Raising a lower bound a few operators at a time: the π electrons of the molecule C=BBCC with its C1–B2 bond stretched to 1.60 Å

The molecule C₃H₈B₂ (SMILES C=BBCC, with its heavy atoms numbered from the left), with its C1–B2 bond stretched from 1.40 to 1.60 Å. We keep 2 electrons in 3 atom-centred combinations of RHF/6-31G orbitals, and freeze the other 34. They are 1 = p(C1), 2 = p(B2), 3 = p(B3).

Let a_p and b_p remove an up and a down electron from orbital p, and E_pq = a_p†a_q + b_p†b_q. Then H = Σ h_pq E_pq + ½ Σ (pq|rs) (E_pq E_rs − δ_qr E_ps) is defined by these rounded integrals, with h_pq = h_qp and (pq|rs) = (qp|rs) = (rs|pq). Any others are set to zero. That can drop small repulsion integrals, apart from their mean field, which we add to h. With that and the rounding, this H is only a model of the active space. Energies are in millihartree.
h11 = −615, h22 = −500, h33 = −243, h12 = −105, h13 = 19, h23 = −114
(11|11) = 593, (11|22) = 287, (11|33) = 157, (22|22) = 496, (22|33) = 272, (33|33) = 502
(12|12) = 5, (23|23) = 4
(11|12) = −15, (11|23) = −6, (22|12) = −9, (22|23) = −7, (33|12) = −7, (33|13) = 2, (33|23) = −6

E₀ is the lowest energy of this finite-basis H for N↑ = 1 up and N↓ = 1 down electrons. Write u_p = a_p†a_p and d_p = b_p†b_p for the occupations. ⟨H⟩ is linear in the moments, the expectation values of normal-ordered products, which make up the reduced density matrices (RDMs). As H is real, we can take the state to be real, so that a product and its adjoint have the same moment. We also average every state over exchanging up and down, so that ⟨d1⟩ = ⟨u1⟩ and so on. Minimizing ⟨H⟩ over all values of the moments that meet a chosen set of necessary conditions is a semidefinite program, and gives a lower bound (the variational 2-RDM method, or bootstrap).

The N-representability conditions that we impose are:
- Sum rules: ⟨(N↑ − 1)X⟩ = ⟨(N↓ − 1)X⟩ = 0, where X is 1, a_p†a_q or b_p†b_q.
- Box bounds: a product of occupations has a moment between 0 and 1, and any other moment is within ±0.5.
- ⟨A†A⟩ ≥ 0 for each single operator A that is a product of one or two creators or annihilators.
- The square O†O has ⟨O†O⟩ ≥ 0 for every real combination O of the operators in a chosen basis, so that their moment matrix ⟨A†B⟩ is positive semidefinite. It has a block for each way of changing N↑ and N↓, up to exchanging them: a†a (with b†b and 1), a†b, aa, ba, a†a†, a†b†, a and a†. Complete blocks give the P (pair), Q (hole pair) and G (particle–hole) conditions. With only two electrons, P alone would already be exact.

This H is small enough to diagonalize, so we do that first. To make a trial state, we take the main kets of the exact lowest state, and optimize and round their amplitudes. This trial state, which we don't normalize, gives an upper bound. In its kets, pq creates the singlet pair a_p†b_q† + a_q†b_p†, and pp creates a_p†b_p†.
ψ = 50|12⟩ + 30|11⟩ + 27|22⟩ + 21|13⟩ + 9|23⟩
Its energy is U ≈ −1003.696, and its correlation energy, counted from the determinant of its most occupied natural orbitals, is 36. The orbitals hold 1.00, 0.86 and 0.14 electrons. By the gap we mean U minus the lower bound, and by a gain or loss a rise or fall of the lower bound. We also solve with complete blocks beforehand, and use that bound and E₀ to judge our progress and decide when to stop.

We start with an empty basis. The bound is then −1374.

At each step we look for single operators or small groups that would rule out the current minimizer, and shortlist them, mainly by cheap estimates that use ψ. We try each candidate by solving again, and keep the one that raises the bound most per operator. Those that we show or work through are picked afterwards: the winner, and a sample that favours large gains and violations. Choices are made before rounding, and ties or very near ties are broken arbitrarily. Gains, losses and computed bounds follow from the rounded gaps, so a very small gain or loss shows as zero. Moments, matrix entries, weights and other diagnostics are each rounded from unrounded values, so they can disagree in the last digits, or show as zero when small. Numbers are computed in floating point unless they are called proved. Proved bounds are rounded outwards, and the windows between them come from the printed numbers, as do percentages. By the minimizer we mean the optimal moments, taken near their analytic centre if they aren't unique.

The dual solution is a certificate: it writes ⟨H⟩ as the bound plus nonnegative terms, such as weighted squares. A term's slack is its value in ψ, so the slacks add up to the gap and show where the bound, or ψ, falls short. In a tight certificate, an operator's square can therefore have a large weight only if the operator nearly annihilates ψ. A certificate's split into squares isn't unique, so squares that we quote in different places can come from different splits.

Step 1. The gap is 370. We try 22 candidates, and show 13.
(a) The minimizer has ⟨a1†b1†b2a2⟩ = −0.5 (0.11 in ψ; coefficient 10 in ⟨H⟩, counting every term with this moment), ⟨d2a1†a2⟩ = 0.5 (0.18 in ψ; coefficient −36 in ⟨H⟩), ⟨d1a1†a2⟩ = 0.5 (0.20 in ψ; coefficient −60 in ⟨H⟩), ⟨u1d1⟩ = 0, ⟨u1d2⟩ = 0.5 and ⟨u2d2⟩ = 0. For O = b1a1 + b2a2 − 0.7 b2a1,
⟨O†O⟩ = ⟨u1d1⟩ + ⟨u2d2⟩ + 0.49⟨u1d2⟩ + 2⟨a1†b1†b2a2⟩ − 1.4⟨d1a1†a2⟩ − 1.4⟨d2a1†a2⟩ = 0.00 + 0.00 + 0.25 − 1.00 − 0.70 − 0.70 = −2.15, against 0.06 in ψ.
Adding b1a1, b2a1 and b2a2 would constrain ⟨d1a1†a2⟩, ⟨a1†b1†b2a2⟩ and ⟨d2a1†a2⟩, whose box-bound terms have slack 9 + 6 + 1 = 16. They gain 24.
(b) The minimizer has ⟨a2†a3⟩ = 0.5 (0.17 in ψ; coefficient −456 in ⟨H⟩), ⟨u2⟩ = 0.5, ⟨u3⟩ = 0, ⟨u1u2⟩ = 0, ⟨u1u3⟩ = 0 and ⟨u1a2†a3⟩ = 0. For O = a1†a3 − 0.6 a1†a2,
⟨O†O⟩ = [⟨u3⟩ − ⟨u1u3⟩] + 0.36[⟨u2⟩ − ⟨u1u2⟩] − 1.2[⟨a2†a3⟩ − ⟨u1a2†a3⟩] = 0.00 + 0.18 − 0.60 = −0.42, against 0.021 in ψ.
Adding a1†a2 and a1†a3 would constrain ⟨a2†a3⟩, whose box-bound term has slack 159. They gain 167.
(c) The minimizer has ⟨u1⟩ = 0.5. For O = a1†a2† + 0.6 a1†a3†,
⟨O†O⟩ = [1 − ⟨u1⟩ − ⟨u2⟩ + ⟨u1u2⟩] + 0.36[1 − ⟨u1⟩ − ⟨u3⟩ + ⟨u1u3⟩] + 1.2[⟨u1a2†a3⟩ − ⟨a2†a3⟩] = 0.00 + 0.18 − 0.60 = −0.42, against 0.021 in ψ.
Adding a1†a2† and a1†a3† would constrain ⟨a2†a3⟩, whose box-bound term has slack 159. They gain 167.
Gains from other candidates: a2†a1 and a2†a3 → 35; u2, a2†a3 and b2†b3 → 173; a2†a3, d2 and b2†b3 → 173; b1†b2 and b1†b3 → 167; d2 and b2†b3 → 167; b3†b2 and d3 → 167; b2a2, b3a2 and b2a3 → 6; b3a2 and b2a3 → 4; a1†a2†, a1†a3† and a2†a3† → 242; a2 and a3 → 167.
We keep a1†a2 and a1†a3. The operator a1†a2 − 2.5 a1†a3 takes an electron from the combination of orbitals φ2 − 2.5φ3 (where φ_p is orbital p), which holds only 0.002 up electrons. So its square averages to only 0.014 in ψ, against 0.43 for a1†a2 alone. The new certificate has a1†a2 in the square of a1†a3 − 0.6 a1†a2, with weight 399.

Step 2. The gap is 202.6. We try 22 candidates, and show 10.
Terms with most slack, taking at most one from each block: 76(0.5 + ⟨a1†a3⟩) has 49; 452(0.5 − ⟨a1†a2⟩) has 47.
(a) The minimizer has ⟨a1†a3⟩ = −0.5 (0.14 in ψ; coefficient 76 in ⟨H⟩), ⟨u1⟩ = 0.5, ⟨u2⟩ = 0.37, ⟨u3⟩ = 0.13, ⟨u1u2⟩ = 0, ⟨u1u3⟩ = 0, ⟨a1†a2⟩ = 0.5, ⟨a2†a3⟩ = 0.22 and ⟨u1a2†a3⟩ = 0. For O = a1†a3 + 0.9 u1 − 0.8 a1†a2,
⟨O†O⟩ = [⟨u3⟩ − ⟨u1u3⟩] + 0.81⟨u1⟩ + 0.64[⟨u2⟩ − ⟨u1u2⟩] + 1.8⟨a1†a3⟩ − 1.6[⟨a2†a3⟩ − ⟨u1a2†a3⟩] − 1.44⟨a1†a2⟩ = 0.13 + 0.41 + 0.24 − 0.90 − 0.35 − 0.72 = −1.19, against 0.16 in ψ.
Adding u1 would constrain ⟨a1†a3⟩ and ⟨a1†a2⟩, whose box-bound terms have slack 49 + 47 = 96. It gains 74.7.
(b) The minimizer has ⟨d3a1†a3⟩ = −0.5 (0.00 in ψ; coefficient 8 in ⟨H⟩). For O = a1†a3 + d3,
⟨O†O⟩ = [⟨u3⟩ − ⟨u1u3⟩] + ⟨u3⟩ + 2⟨d3a1†a3⟩ = 0.13 + 0.13 − 1.00 = −0.74, against 0.14 in ψ.
Adding d3 would constrain ⟨d3a1†a3⟩ and ⟨d3a1†a2⟩, whose box-bound terms have slack 4 + 2 = 6. It gains 5.2. The new minimizer satisfies this square mainly by moving ⟨d3a1†a3⟩ from −0.5 to −0.14.
(c) For O = a3 + 0.9 a1 − 0.8 a2,
⟨O†O⟩ = ⟨u3⟩ + 0.81⟨u1⟩ + 0.64⟨u2⟩ + 1.8⟨a1†a3⟩ − 1.6⟨a2†a3⟩ − 1.44⟨a1†a2⟩ = 0.13 + 0.41 + 0.24 − 0.90 − 0.35 − 0.72 = −1.19, against 0.16 in ψ.
Adding a1, a2 and a3 would constrain ⟨a1†a3⟩ and ⟨a1†a2⟩, whose box-bound terms have slack 49 + 47 = 96. They gain 74.7.
Gains from other candidates: the constant → 57.3; a1†b1 and a2†b1 → 7.6; b1a1 and b1a2 → 15.7; a1†a2†, a1†a3† and a2†a3† → 74.7; a1†a2† and a2†a3† → 17.5; a1†a3† and a2†a3† → 23.4; a1 and a2 → 23.4.
We keep u1, which counts the up electrons in p(C1). The operator u1 − 1.1 a1†a2 takes an electron from the antibonding combination of p(C1) and p(B2), φ1 − 1.1φ2, which holds only 0.07 up electrons. So its square averages to only 0.15 in ψ, against 0.50 for u1 alone. The new certificate has u1 in the square of a1†a2 − 0.89 u1 − 0.17 a1†a3, with weight 256, and its cross terms with u1 supply all of the coefficient 76 of ⟨a1†a3⟩ in ⟨H⟩.

Step 3. The gap is 127.9. We try 22 candidates, and show 12.
Terms with most slack: the square of a1†a2 − 0.99 u1 + 0.14 a1†a3 with weight 198 has 29; 126⟨u1d1⟩ has 15.
(a) The minimizer has ⟨d1a1†a2⟩ = 0.5 (0.20 in ψ; coefficient −60 in ⟨H⟩), ⟨u1⟩ = 0.5, ⟨u2⟩ = 0.45, ⟨u1u2⟩ = 0, ⟨u1d1⟩ = 0 and ⟨a1†a2⟩ = 0.47. For O = a1†a2 − 0.7 u1 − 0.7 d1,
⟨O†O⟩ = [⟨u2⟩ − ⟨u1u2⟩] + 0.98⟨u1⟩ − 1.4⟨a1†a2⟩ − 1.4⟨d1a1†a2⟩ + 0.98⟨u1d1⟩ = 0.45 + 0.49 − 0.66 − 0.70 + 0.00 = −0.42, against 0.21 in ψ.
Adding d1 would constrain ⟨u1d1⟩ and ⟨d1a1†a2⟩, whose box-bound terms have slack 15 + 7 = 22. It gains 16.3.
(b) The minimizer has ⟨a1†b2†b1a2⟩ = −0.5 (0.33 in ψ; coefficient 10 in ⟨H⟩). For O = a1†a2 + b1†b2 − 0.9 u1,
⟨O†O⟩ = 2[⟨u2⟩ − ⟨u1u2⟩] + 0.81⟨u1⟩ + 2⟨a1†b2†b1a2⟩ − 1.8⟨a1†a2⟩ − 1.8⟨d1a1†a2⟩ = 0.90 + 0.41 − 1.00 − 0.85 − 0.90 = −1.44, against 0.86 in ψ.
Adding b1†b2 would constrain ⟨a1†b2†b1a2⟩ and ⟨d1a1†a2⟩, whose box-bound terms have slack 8 + 7 = 15. It gains 10.1.
(c) The minimizer has ⟨u1d2⟩ = 0.45. For O = b1a1 − 0.6 b1a2,
⟨O†O⟩ = ⟨u1d1⟩ + 0.36⟨u1d2⟩ − 1.2⟨d1a1†a2⟩ = 0.00 + 0.16 − 0.60 = −0.44, against 0 in ψ.
Adding b1a1 and b1a2 would constrain ⟨d1a1†a2⟩, whose box-bound term has slack 7. They gain 15.3.
Gains from other candidates: a2†a1, d1 and b1†b2 → 27.0; d1 and b1†b2 → 21.9; b2†b1 → 9.7; d2 → 0.5; d3 → 8.5; a1†b1 and a2†b1 → 10.3; a1†b2 and a2†b1 → 5.0; b1a1, b2a1 and b2a2 → 24.3; a1†b1† and a2†b2† → 5.0.
We keep d1, which counts the down electrons in p(C1). The new certificate has d1 in the square of u1 − 0.98 a1†a2 − 0.24 a1†a3 + 0.09 d1, with weight 184, and its cross terms with d1 supply −32 of the coefficient −60 of ⟨d1a1†a2⟩ in ⟨H⟩.

Step 4. The gap is 111.6. We try 22 candidates, and show 12.
(a) The minimizer has ⟨a1†b2†b1a2⟩ = −0.5 (0.33 in ψ; coefficient 10 in ⟨H⟩), ⟨u1⟩ = 0.5, ⟨u2⟩ = 0.45, ⟨u1u2⟩ = 0, ⟨a1†a2⟩ = 0.47 and ⟨d1a1†a2⟩ = 0.04. For O = a1†a2 + 0.8 b1†b2 − 0.7 u1,
⟨O†O⟩ = 1.64[⟨u2⟩ − ⟨u1u2⟩] + 0.49⟨u1⟩ + 1.6⟨a1†b2†b1a2⟩ − 1.4⟨a1†a2⟩ − 1.12⟨d1a1†a2⟩ = 0.74 + 0.25 − 0.80 − 0.66 − 0.04 = −0.51, against 0.70 in ψ.
Adding b1†b2 would constrain ⟨a1†b2†b1a2⟩, whose box-bound term has slack 8. It gains 5.6.
(b) The minimizer has ⟨a1†b2†b1a3⟩ = 0 (0.14 in ψ; coefficient 0 in ⟨H⟩) and ⟨a1†a2⟩ = 0.47 (0.40 in ψ; coefficient −420 in ⟨H⟩). For A = b1†b3, B = a1†a2, C = u1 and D = d1,
⟨A†A⟩ = ⟨u3⟩ − ⟨u1u3⟩ = 0.052
⟨A†B⟩ = ⟨a1†b2†b1a3⟩ = 0, ⟨B†B⟩ = ⟨u2⟩ − ⟨u1u2⟩ = 0.448
⟨A†C⟩ = ⟨d1a1†a3⟩ = 0.020, ⟨B†C⟩ = ⟨a1†a2⟩ = 0.471, ⟨C†C⟩ = ⟨u1⟩ = 0.5
⟨A†D⟩ = ⟨a1†a3⟩ = 0.161, ⟨B†D⟩ = ⟨d1a1†a2⟩ = 0.040, ⟨C†D⟩ = ⟨u1d1⟩ = 0, ⟨D†D⟩ = ⟨u1⟩ = 0.5
So O = A + 0.8B − 0.7C − 0.4D has ⟨O†O⟩ = −0.046, against 0.16 in ψ.
Adding b1†b3 gains 0.0.
Gains from other candidates: b2†b1 → 5.3; d2 → 3.5; b2†b3 → 0.0; d3 → 3.9; a1†b1 and a1†b2 → 33.2; b2a2, b3a2 and b2a3 → 6.0; b3a2 and b2a3 → 4.0; a1†b1† and a1†b2† → 28.4; a1†b1†, a1†b2† and a2†b1† → 38.4; a1†b1† and a2†b1† → 28.4.
We keep a1†b1 and a1†b2. To see why a1†b2 and a1†b1 go together, note that a1†b2|22⟩ = a1†b1|12⟩. These kets have amplitudes 27 and 50 in ψ, so they cancel in a1†b2 − 0.54 a1†b1. Its square averages to 0.0007 in ψ, against 0.11 for a1†b2 alone. The new certificate has a1†b1 in the square of a1†b2 − 0.26 a1†b1, with weight 274, and its cross terms with a1†b1 supply −144 of the coefficient −420 of ⟨a1†a2⟩ in ⟨H⟩.

Step 5. The gap is 78.4. We try 27 candidates, and show 9.
Terms with most slack: the square of a1†a2 − 0.82 u1 − 0.56 d1 + 0.07 a1†a3 with weight 156 has 26; 10(0.5 + ⟨a1†b2†b1a2⟩) has 8.
(a) The minimizer has ⟨a1†b1†b2a2⟩ = −0.5 (0.11 in ψ; coefficient 10 in ⟨H⟩), ⟨u1⟩ = 0.48, ⟨u2⟩ = 0.45 and ⟨u1d2⟩ = 0.41. For O = a1†b2 − a2†b1,
⟨O†O⟩ = [⟨u2⟩ − ⟨u1d2⟩] + [⟨u1⟩ − ⟨u1d2⟩] + 2⟨a1†b1†b2a2⟩ = 0.04 + 0.07 − 1.00 = −0.89, against 0.49 in ψ.
Adding a2†b1 would constrain ⟨a1†b1†b2a2⟩, whose box-bound term has slack 6. It gains 9.9.
(b) The minimizer has ⟨u1d1⟩ = 0 (0.12 in ψ), ⟨d1a1†a2⟩ = 0.26 (0.20 in ψ; coefficient −60 in ⟨H⟩), ⟨u1⟩ = 0.483, ⟨u1u2⟩ = 0 and ⟨a1†a2⟩ = 0.39. For O = u1 + 0.8 d1 − 0.7 a1†a2 − 0.6,
⟨O†O⟩ = 1.64⟨u1⟩ + 0.49[⟨u2⟩ − ⟨u1u2⟩] + 0.36 + 1.6⟨u1d1⟩ − 0.56⟨a1†a2⟩ − 2.16⟨u1⟩ − 1.12⟨d1a1†a2⟩ = 1.373 (diagonal) − 1.553 (cross terms) = −0.180, against 0.058 in ψ.
Adding the constant gains 33.9.
Gains from other candidates: u3 → 3.4; b1†b2 → 9.1; d2 → 4.4; d3 → 7.4; b1a1 and b2a1 → 46.6; b1a1 and b1a2 → 46.6; a1†b1† and a2†b2† → 4.3.
We keep the constant.

Step 6. The gap is 44.5. We try 26 candidates, and show 11.
(a) The minimizer has ⟨a2†b3†b2a3⟩ = −0.5 (0.01 in ψ; coefficient 8 in ⟨H⟩) and ⟨u2d3⟩ = 0. For O = b3a2 + b2a3,
⟨O†O⟩ = 2⟨u2d3⟩ + 2⟨a2†b3†b2a3⟩ = 0.00 − 1.00 = −1.00, against 0.04 in ψ.
Adding b3a2 and b2a3 would constrain ⟨a2†b3†b2a3⟩, whose box-bound term has slack 4.1. They gain 4.0.
(b) The minimizer has ⟨a1†b2†b1a2⟩ = −0.5 (0.33 in ψ; coefficient 10 in ⟨H⟩), ⟨u2⟩ = 0.46, ⟨u1u2⟩ = 0 and ⟨a1†a2⟩ = 0.39. For O = a1†a2 + b1†b2 − 0.6,
⟨O†O⟩ = 2[⟨u2⟩ − ⟨u1u2⟩] + 0.36 + 2⟨a1†b2†b1a2⟩ − 2.4⟨a1†a2⟩ = 0.92 + 0.36 − 1.00 − 0.94 = −0.66, against 0.92 in ψ.
Adding b1†b2 would constrain ⟨a1†b2†b1a2⟩, whose box-bound term has slack 8.3. It gains 8.4.
(c) The minimizer has ⟨a1†b1†b2a2⟩ = −0.5 (0.11 in ψ; coefficient 10 in ⟨H⟩) and ⟨u1⟩ = 0.46. For O = a1†a2 + b2†b1 − 0.6,
⟨O†O⟩ = [⟨u2⟩ − ⟨u1u2⟩] + [⟨u1⟩ − ⟨u1u2⟩] + 0.36 + 2⟨a1†b1†b2a2⟩ − 2.4⟨a1†a2⟩ = 0.46 + 0.46 + 0.36 − 1.00 − 0.94 = −0.66, against 0.55 in ψ.
Adding b2†b1 would constrain ⟨a1†b1†b2a2⟩, whose box-bound term has slack 6.1. It gains 4.5.
Gains from other candidates: a3†a2 → 0.0; b1†b3 → 0.0; b2†b3 → 0.0; a2†b1 → 5.9; a2†b2 → 6.8; b1a1, b2a1 and b2a2 → 21.3; b2a2 and b3a3 → 4.0; a1†b1† and a2†b2† → 3.4.
We keep b1†b2, which moves an electron from p(B2) to p(C1). The operator b1†b2 − 0.9 d1 takes an electron from the antibonding combination of p(B2) and p(C1), φ2 − 0.9φ1, which holds only 0.07 down electrons. So its square averages to only 0.12 in ψ, against 0.43 for b1†b2 alone. The new certificate has b1†b2 in the square of d1 + 0.68 u1 − 0.64 b1†b2 − 0.51 + …, with weight 147, and its cross terms with b1†b2 supply −93 of the coefficient −420 of ⟨a1†a2⟩ in ⟨H⟩.

Step 7. The gap is 36.1. We try 25 candidates, and show 11.
Slack in each block or other part of the certificate, leaving out any that rounds to zero: box bounds 22.2, single operators 0.1, a†a 13.7, a†b 0.1.
Terms with most slack: the square of d1 + 0.99 u1 − 0.41 b1†b2 − 0.6 + … with weight 193 has 13; 10(0.5 + ⟨a1†b1†b2a2⟩) has 6.
(a) The minimizer has ⟨a1†b1†b2a2⟩ = −0.5 (0.11 in ψ; coefficient 10 in ⟨H⟩), ⟨u1⟩ = 0.46, ⟨u2⟩ = 0.46 and ⟨u1d2⟩ = 0.34. For O = a1†b2 − a2†b1,
⟨O†O⟩ = [⟨u2⟩ − ⟨u1d2⟩] + [⟨u1⟩ − ⟨u1d2⟩] + 2⟨a1†b1†b2a2⟩ = 0.12 + 0.12 − 1.00 = −0.76, against 0.49 in ψ.
Adding a2†b1 would constrain ⟨a1†b1†b2a2⟩, whose box-bound term has slack 6.1. It gains 5.8.
(b) The minimizer has ⟨u1u2⟩ = 0 and ⟨a1†a2⟩ = 0.39. For O = a2†a1 + b1†b2 − 0.6,
⟨O†O⟩ = [⟨u1⟩ − ⟨u1u2⟩] + [⟨u2⟩ − ⟨u1u2⟩] + 0.36 + 2⟨a1†b1†b2a2⟩ − 2.4⟨a1†a2⟩ = 0.46 + 0.46 + 0.36 − 1.00 − 0.94 = −0.66, against 0.55 in ψ.
Adding a2†a1 would constrain ⟨a1†b1†b2a2⟩, whose box-bound term has slack 6.1. It gains 9.3.
Gains from other candidates: u3 → 2.8; b2†b1 → 9.3; b2†b3 → 0.0; b3†b2 → 0.0; d3 → 6.3; a1†b3 → 0.2; a2†b2 and a3†b2 → 7.7; b3a2 and b2a3 → 4.0; a1†b1† and a2†b2† → 3.3.
We keep a2†a1, which moves an electron from p(C1) to p(B2). The new certificate has a2†a1 in the square of u1 − 0.64 a1†a2 + 0.25 a2†a1 + 0.1 b1†b2 − 0.56 + …, with weight 198, and its cross terms with a2†a1 supply all of the coefficient 10 of ⟨a1†b1†b2a2⟩ in ⟨H⟩.

Step 8. The gap is 26.75. We try 24 candidates, and show 10.
Slack by part: box bounds 16.4, single operators 0.4, a†a 9.7, a†b 0.3.
Terms with most slack: the square of u1 + 0.76 d1 − 0.52 a1†a2 − 0.56 + … with weight 236 has 8; 8.0(0.5 + ⟨a2†b3†b2a3⟩) has 4.1; 8.0(0.5 + ⟨a2†b2†b3a3⟩) has 4.0.
(a) The minimizer has ⟨d3a1†a3⟩ = −0.45 (0.00 in ψ; coefficient 8 in ⟨H⟩), ⟨u3⟩ = 0.08 and ⟨u1u3⟩ = 0. For O = a1†a3 + d3,
⟨O†O⟩ = [⟨u3⟩ − ⟨u1u3⟩] + ⟨u3⟩ + 2⟨d3a1†a3⟩ = 0.08 + 0.08 − 0.90 = −0.74, against 0.14 in ψ.
Adding d3 would constrain ⟨u1d3⟩, whose box-bound term has slack 0.1. It gains 7.07.
(b) The minimizer has ⟨d2a1†a2⟩ = 0.5 (0.18 in ψ; coefficient −36 in ⟨H⟩), ⟨u1⟩ = 0.45, ⟨u2⟩ = 0.47, ⟨u1u2⟩ = 0, ⟨a1†a2⟩ = 0.38 and ⟨a1†b1†b2a2⟩ = −0.01. For O = u2 − 0.8 b1†b2 − 0.6 a2†a1,
⟨O†O⟩ = ⟨u2⟩ + 0.64[⟨u2⟩ − ⟨u1u2⟩] + 0.36[⟨u1⟩ − ⟨u1u2⟩] − 1.6⟨d2a1†a2⟩ − 1.2⟨a1†a2⟩ + 0.96⟨a1†b1†b2a2⟩ = 0.47 + 0.30 + 0.16 − 0.80 − 0.46 − 0.01 = −0.34, against 0.23 in ψ.
Adding u2 would constrain ⟨d2a1†a2⟩, whose box-bound term has slack 2.6. It gains 8.76.
(c) The minimizer has ⟨d1a2†a3⟩ = −0.15 (0.14 in ψ; coefficient −24 in ⟨H⟩), ⟨u1d2⟩ = 0.38, ⟨u1d3⟩ = 0 and ⟨a2†a3⟩ = 0.20. For O = a1†b2 − a1†b3,
⟨O†O⟩ = [⟨u2⟩ − ⟨u1d2⟩] + [⟨u3⟩ − ⟨u1d3⟩] − 2[⟨a2†a3⟩ − ⟨d1a2†a3⟩] = 0.09 + 0.08 − 0.70 = −0.53, against 0.053 in ψ.
Adding a1†b3 gains 0.00. The new minimizer satisfies this square mainly by moving ⟨d1a2†a3⟩ from −0.15 to 0.17.
Gains from other candidates: u3 → 8.76; d2 → 7.07; b3†b2 → 0.00; a2†b2 → 2.68; b2a2, b3a2 and b2a3 → 5.32; b3a2 and b2a3 → 3.32; a1†b3† and a2†b3† → 1.61.
We keep u2, which counts the up electrons in p(B2). The operator u2 − 0.9 a2†a1 takes an electron from the antibonding combination of p(B2) and p(C1), φ2 − 0.9φ1, which holds only 0.07 up electrons. So its square averages to only 0.12 in ψ, against 0.43 for u2 alone. The new certificate has u2 in the square of u1 + 0.82 d1 − 0.67 a1†a2 + 0.65 a2†a1 − 0.57 u2 + …, with weight 168, and its cross terms with u2 supply −125 of the coefficient −420 of ⟨a1†a2⟩ in ⟨H⟩.

In tables, O combines the new operators, and perhaps some already in the basis, so that its square has a negative average at the minimizer.

Step 9. The gap is 17.99. We try 22 candidates, and show 6.
The off-diagonal moments that lower the minimizer's energy most, relative to ψ, are ⟨d2a2†a3⟩ = 0.5 (0.03 in ψ; coefficient −28 in ⟨H⟩), ⟨a2†a3⟩ = 0.181 (0.169 in ψ; coefficient −456 in ⟨H⟩), ⟨a2†b3†b2a3⟩ = −0.5 (0.01 in ψ; coefficient 8 in ⟨H⟩) and ⟨a2†b2†b3a3⟩ = −0.5 (0.00 in ψ; coefficient 8 in ⟨H⟩).
add | O | ⟨O†O⟩ | in ψ | gain
a3†a2 | d1 + 0.6 u1 + 0.6 a3†a2 − 0.5 b1†b2 − 0.7 | −0.13 | 0.20 | 0.00
d2 | a1†a3 − 0.7 d2 | −0.41 | 0.20 | 3.55
d3 | a1†a3 + d3 | −0.72 | 0.14 | 3.55
a2†b1 | a1†b2 − 0.8 a2†b1 − 0.7 a1†b1 | −0.17 | 0.074 | 1.38
a3†b2 | a1†b2 + 0.7 a3†b2 | −0.40 | 0.23 | 3.45
b3a2, b2a3 | b3a2 + b2a3 | −1.0 | 0.04 | 3.84
We keep d2, which counts the down electrons in p(B2).

Steps 10 to 14, showing only what we keep:
step | gap | add | O | ⟨O†O⟩ | in ψ | gain
10 | 14.44 | a2†a3, b2†b3, b3†b2 | a2†a3 + 0.9 b2†b3 − 0.8 u2 + 0.7 b3†b2 | −2.5 | 0.28 | 10.23
11 | 4.21 | a2†b1 | a1†b2 − 0.8 a2†b1 − 0.7 a1†b1 | −0.16 | 0.074 | 2.13
12 | 2.082 | a3†a1 | u1 + 0.53 d1 − 0.5 a1†a2 + 0.38 a2†a1 + 0.14 a3†a1 − 0.73 | −0.0020 | 0.0020 | 0.853
13 | 1.229 | a3†b1 | a1†b1 − a1†b2 + 0.9 a2†b1 + 0.6 a3†b1 | −0.16 | 0.023 | 0.701
14 | 0.528 | b2†b1 | a1†a3 − 0.5 a1†a2 − 0.3 b2†b1 + 0.3 d2 | −0.011 | 0.013 | 0.184

With 18 operators added, the bound is −1004.040 and the gap is 0.344. We stop here, because little is left to gain in this way.

If a square averages to −v at the minimizer, forcing it up to zero should raise the bound by about kv²/2, where k is its stiffness. A new operator often gains more than that, since it allows other squares too. One extra solve gives the stiffness of every square: 1/k = gᵀ(∇²Φ)⁻¹g, where g is the gradient of that average with respect to the independent moments, and Φ = −μ Σ log det is the interior-point solver's barrier, summed over the blocks and scalar inequalities, at the central path's point with μ = gap/200. These estimates can be a poor guide, so we leave them out at steps where box bounds account for much of the gap, and out of a step's table, or its set of worked examples, if that has an estimate far above the gap.

To judge what completing one block would gain, we can add up kv²/2 over the negative eigenvectors that it would have at the last minimizer:
block | lowest eigenvalue | Σ kv²/2 | gain
a†a | −0.051 | 0.001 | 0.011
a†b | −0.040 | <0.001 | 0.016
aa | 0 | 0 | 0.000
ba | −0.052 | 0.002 | 0.164
a†a† | 0.0001 | 0 | 0.000
a†b† | −0.0031 | <0.001 | 0.000
Completing every block, which gives all of P, Q and G, would leave a gap of 0.180. Adding the T1 and T2 conditions as well, ⟨O†O + OO†⟩ ≥ 0 for every cubic O, would leave 0.180.

To see which of the first 13 choices still matter, we take each out of the final basis in turn:
operators | gain when added | loss if removed now
a1†a2, a1†a3 | 167 | 1.104
u1 | 74.7 | 9.52
d1 | 16.3 | 4.10
a1†b1, a1†b2 | 33.2 | 2.400
1 | 33.9 | 3.97
b1†b2 | 8.4 | 0.070
a2†a1 | 9.3 | 0.846
u2 | 8.76 | 0.180
d2 | 3.55 | 3.56
a2†a3, b2†b3, b3†b2 | 10.23 | 11.76
a2†b1 | 2.13 | 1.966
a3†a1 | 0.853 | 0.355
a3†b1 | 0.701 | 0.549

For a proof in whole numbers, we take the conditions that we chose, and leave out operators or split blocks wherever that loses little. We then search for whole numbers near their sum-of-squares certificate for 20⟨H⟩, by lattice reduction and simulated annealing. Each Gram matrix Z below is given by its lower triangle. It is positive semidefinite, since in Gaussian elimination every pivot is positive, and so Σ Z_AB ⟨A†B⟩ ≥ 0.

u1: 6297
a2†a3: 1920 3855
a1†a3: 235 2962 3570
1: −4349 −1331 50 3419
d1: 3560 1094 −68 −2963 2662
a1†a2: −3120 −2255 −1596 1987 −1509 2351
a2†a1: 2588 990 295 −1755 1434 −1353 1085
u2: −1437 −1993 −1389 990 −800 1346 −684 1075
b2†b3: −405 80 34 265 −239 114 −163 −21 539
d2: −440 2 −14 0 91 207 −205 32 −152 392
b1†b2: −289 −10 −47 331 −421 −88 −134 −9 106 6 337
b3†b2: −235 80 44 7 44 92 −104 −21 41 147 0 79
a3†a1: 656 189 39 −435 354 −320 273 −142 −44 −66 −42 −34 71
b2†b1: 490 71 −130 −425 388 −155 188 −73 0 1 −62 9 47 68
Pivots: 6297, 3270, 1006, 369, 34, 20, 2.6, 0.21, 341, 0.26, 0.20, 0.13, 0.06, 0.03

a2†b1: 1047
a1†b1: 840 716
a1†b2: −389 −394 305
a3†b1: 454 366 −172 197
Pivots: 1047, 42, 1.0, 0.05

Sum rules: (N↑ − 1)(−16663 − 3775 u1 + 5364 a1†a2 + 5042 a1†a3 + 1569 u2 − 6576 a2†a3 − 6435 u3 + 5456 d1 − 560 b1†b2 + 160 b1†b3 + 9856 d2 − 480 b2†b3 + 1021 d3)
Subtract the averages of all these from 20⟨H⟩. For example, these coefficients of 20⟨H⟩ split as follows:
⟨a1†a2⟩: −8400 = −8172 (a†a) − 788 (a†b) + 560 (sum rules)
⟨a1†a3⟩: 1520 = 1680 (a†a) − 160 (sum rules)
⟨a2†a3⟩: −9120 = −9600 (a†a) + 480 (sum rules)
⟨d1a1†a2⟩: −1200 = 252 (a†a) − 892 (a†b) − 560 (sum rules)
⟨d1a2†a3⟩: −480 = 908 (a†a) − 908 (a†b) − 480 (sum rules)
⟨a1†b2†b1a2⟩: 200 = 200 (a†a)
⟨d2a1†a2⟩: −720 = −160 (a†a) − 560 (sum rules)
The remainder is −20082 + 20019⟨u1u2⟩ + 20131⟨u1u3⟩ + 20059⟨u2u3⟩ + 3⟨u2d3⟩ + 9019⟨u3d3⟩, which by the box bounds is at least −20082.
So E₀ ≥ −20082/20. The computed bound was −1004.040, so this shorter proof gives up 0.060.

With the trial state, we have proved −1004.100 ≤ E₀ ≤ −1003.695, a window of 0.405, or 1.1% of ψ's correlation energy. Our earlier diagonalization gave E₀ ≈ −1003.876, so the lower bound is off by 0.224 and the upper by 0.181.